Delsarte–Yudin and Cohn–Woo three-point bounds for 93 particles on the sphere S⁸ with the Gaussian core exp(−4r²)

N = 93 classical particles lie on the unit sphere in ℝ⁹, and r is the chord between two. The energy E sums exp(−4r²) over all 4278 pairs, and E₀ is its minimum.

Bounds are rounded outwards (lower ones down, upper ones up). The percentages that pairs and triples leave or close come from the printed bounds, and shares of the slack are rounded so that they add up.

With t = x·y = 1 − r²/2, a pair has f(t) = exp(8t − 8). The zonal polynomials of S⁸ are P₁ = t, P₂ = (9t² − 1)/8, P₃ = (11t³ − 3t)/8, P₄ = (143t⁴ − 66t² + 3)/80, P₅ = (39t⁵ − 26t³ + 3t)/16, P₆ = (221t⁶ − 195t⁴ + 39t² − 1)/64, … By the addition theorem, each structure factor S_k = 1 + (2/93) Σ_pairs P_k(t) is a sum of squares. For h = Σ c_k P_k,
E = 4324.5 c₀ − 46.5 h(1) + Σ_pairs (f − h) + 46.5 Σ_(k≥1) c_k S_k,
so E₀ ≥ 4324.5 c₀ − 46.5 h(1) if h ≤ f and c₁, c₂, … ≥ 0.

Where should h touch f? The uniform moments are ⟨t^j⟩ = 0, 1/9, 0, 1/33, 0, 5/429, … If S₁ to S_m vanished, a particle's 92 partners would have Σ t^j = 93⟨t^j⟩ − 1 = −1, 28/3, −1, 20/11, −1, 12/143, … up to j = m. Rule m, the Gauss or Radau quadrature for these sums, puts w partners at each root t of a polynomial. As f's derivatives are nonnegative, its Hermite interpolant there is an h ≤ f. Each has c_k ≥ 0, and proves E₀ ≥ 46.5 Σ w f. The last column is the rule's own 1 + Σ w P_(m+1)(t), which no real configuration can make negative. All entries are calculated from the unrounded t and w.
m | polynomial | t (w) | f(t) | lower bound | S_(m+1)
1 | 92t + 1 | −0.011 (92) | 0.0003075 | 1.31 | −10
2 | (t + 1)(273t − 25) | −1 (8.63), 0.092 (83.37) | 1.125×10⁻⁷, 0.0006979 | 2.70 | −10
3 | 249t² + 24t − 25 | −0.369 (40.64), 0.272 (51.36) | 1.757×10⁻⁵, 0.002963 | 7.10 | −1.4
4 | (t + 1)(275t² − 2t − 25) | −1 (1.07), −0.298 (45.91), 0.305 (45.03) | 1.125×10⁻⁷, 3.095×10⁻⁵, 0.003854 | 8.135 | −0.13
5 | 143t³ + 132t² − 15t − 12 | −0.940 (1.4), −0.291 (46.03), 0.307 (44.57) | 1.823×10⁻⁷, 3.279×10⁻⁵, 0.003919 | 8.191 | 3.3
At m = 6, the rule has a root outside (−1, 1). Rule 5 has S₇ = 0.49, S₈ = 0.69, S₉ = 0.56, S₁₀ = 1.6, S₁₁ = 0.81, and nothing negative up to k = 20, so by duality those degrees add nothing.

For an explicit h of degree 5, round the nodes to −0.9, −0.9, −0.3, −0.3, 0.3, 0.3 (doubled where h is tangent). Calculated unrounded and shown to 6 decimals (or to one digit where that would give 0), f's divided differences are
order 0: 3×10⁻⁷, 3×10⁻⁷, 0.00003, 0.00003, 0.003698, 0.003698
order 1: 0.000002, 0.00005, 0.000243, 0.006112, 0.029583
order 2: 0.00008, 0.000322, 0.009782, 0.039118
order 3: 0.000402, 0.007883, 0.048893
order 4: 0.006234, 0.034175
order 5: 0.023285
h = 3×10⁻⁷ + 0.000002(t + 0.9) + 0.00008(t + 0.9)² + 0.000402(t + 0.9)²(t + 0.3) + 0.006234(t + 0.9)²(t + 0.3)² + 0.023285(t + 0.9)²(t + 0.3)²(t − 0.3)
= 0.00011 + 0.001901t + 0.014526t² + 0.044702t³ + 0.055131t⁴ + 0.023285t⁵
= 0.003395 + 0.016535 P₁ + 0.03553 P₂ + 0.0438 P₃ + 0.030843 P₄ + 0.009553 P₅.
Here f − h = (t + 0.9)²(t + 0.3)²(t − 0.3)² f⁽⁶⁾(ξ)/720 ≥ 0, h(1) = 0.1397 and E₀ ≥ 8.18.

Could real particles follow rule 5? Call its shells A, B, C. The polynomials ℓ_a = Σ ℓ_ak P_k that are 1 on shell a and 0 on the others are 0.0269 − 0.0205 P₁ + 1.0984 P₂, 0.4577 − 1.6297 P₁ − 2.2907 P₂, 0.5154 + 1.6503 P₁ + 1.1923 P₂. Sums of their products would be uniform averages, so a pair in shell c, at t, would carry 93 Σ ℓ_ak ℓ_bk P_k(t)/n_k − ℓ_a(1)δ_bc − ℓ_b(1)δ_ac triangles with the other sides a and b, where n_k = 1, 9, 44 counts harmonics. The table uses the unrounded t and ℓ, and takes each triangle on one of its sides.
ab on c | Gram determinant | count
AA on A | −3.308 | 0.068
AB on A | −1.364 | −0.333
AC on A | −0.318 | 0.666
BB on A | −0.211 | 3.321
BC on A | 0.106 | 43.039
CC on A | −0.249 | 0.868
BB on B | 0.697 | 18.096
BC on B | 0.789 | 26.829
CC on B | 0.672 | 16.432
CC on C | 0.775 | 26.576
The count is negative for AB on A. The count is positive, although a negative determinant forbids the triangle, for AA on A, AC on A, BB on A and CC on A.

For three distinct particles x, y, z let u = x·y, v = x·z, p = y·z − uv and q = (1 − u²)(1 − v²). The zonal polynomials of the azimuths about x become Q₀ = 1, Q₁ = p, Q₂ = (8p² − q)/7, Q₃ = (10p³ − 3pq)/7, Q₄ = (40p⁴ − 20p²q + q²)/21, Q₅ = (56p⁵ − 40p³q + 5pq²)/21, … Averaged over triples, M_k[i, j] = 91⟨u^i v^j Q_k⟩ + ⟨u^(i+j) (1 − u²)^k⟩ is positive semidefinite, by the same addition theorem, and the Gram determinant requires q ≥ p². A semidefinite program adds this up to total degree D, and interval arithmetic verifies its bound.
D | moments | nearest shells t (w) with w > 0.06, uncertified | lower bound | seconds
10 | 66 | −1 (0.6), −0.9 (0.8), −0.47 (1.3), −0.29 (44.9), 0.31 (44.5) | 8.220 | 2.0
12 | 101 | …, −0.95 (0.4), −0.41 (7.9), −0.27 (38.4), 0.14 (1.4), 0.31 (43.2) | 8.248 | 2.1
14 | 146 | …, −0.46 (1.6), −0.3 (40.5), −0.11 (4.7), 0.23 (4.1), 0.32 (40) | 8.265 | 3.2
16 | 203 | …, −0.31 (40.1), −0.17 (4), −0.02 (3.4), 0.31 (40.9), 0.37 (2.5) | 8.278 | 10

The best of 1000 numerical descents has, numerically, 11 kinds of site, with t from −1 to 0.514. Its verified energy gives 8.278 ≤ E₀ ≤ 8.636. Pairs alone leave 5.2% of the upper bound. Triples close 6.5% of that at D = 10, 12.8% at D = 12, 16.6% at D = 14 and 19.6% at D = 16, leaving 4.1%.

At D = 12 the gain over pairs (uncertified) falls to 72% without M₀, 47% without M₁, 58% without M₂ and 81% without M₃. It stays above 95% without any one of q ≥ p², M₄ and M₅. These tests don't cover the other constraints. At D = 16, S₁ to S₇ are 0.00032, 0.00068, 0, 0.00089, 0.013, 3.4, 0.072 in the relaxed optimum (where 0 means under 10⁻⁴) and 4.7×10⁻⁶, 0.0014, 0.0029, 0.12, 0.024, 3.3, 0.033 in the trial. On the trial, the certificate's slack comes from M₃ (30%), M₄ (26%), M₂ (23%), penalized triangles (16%) and smaller terms (5%).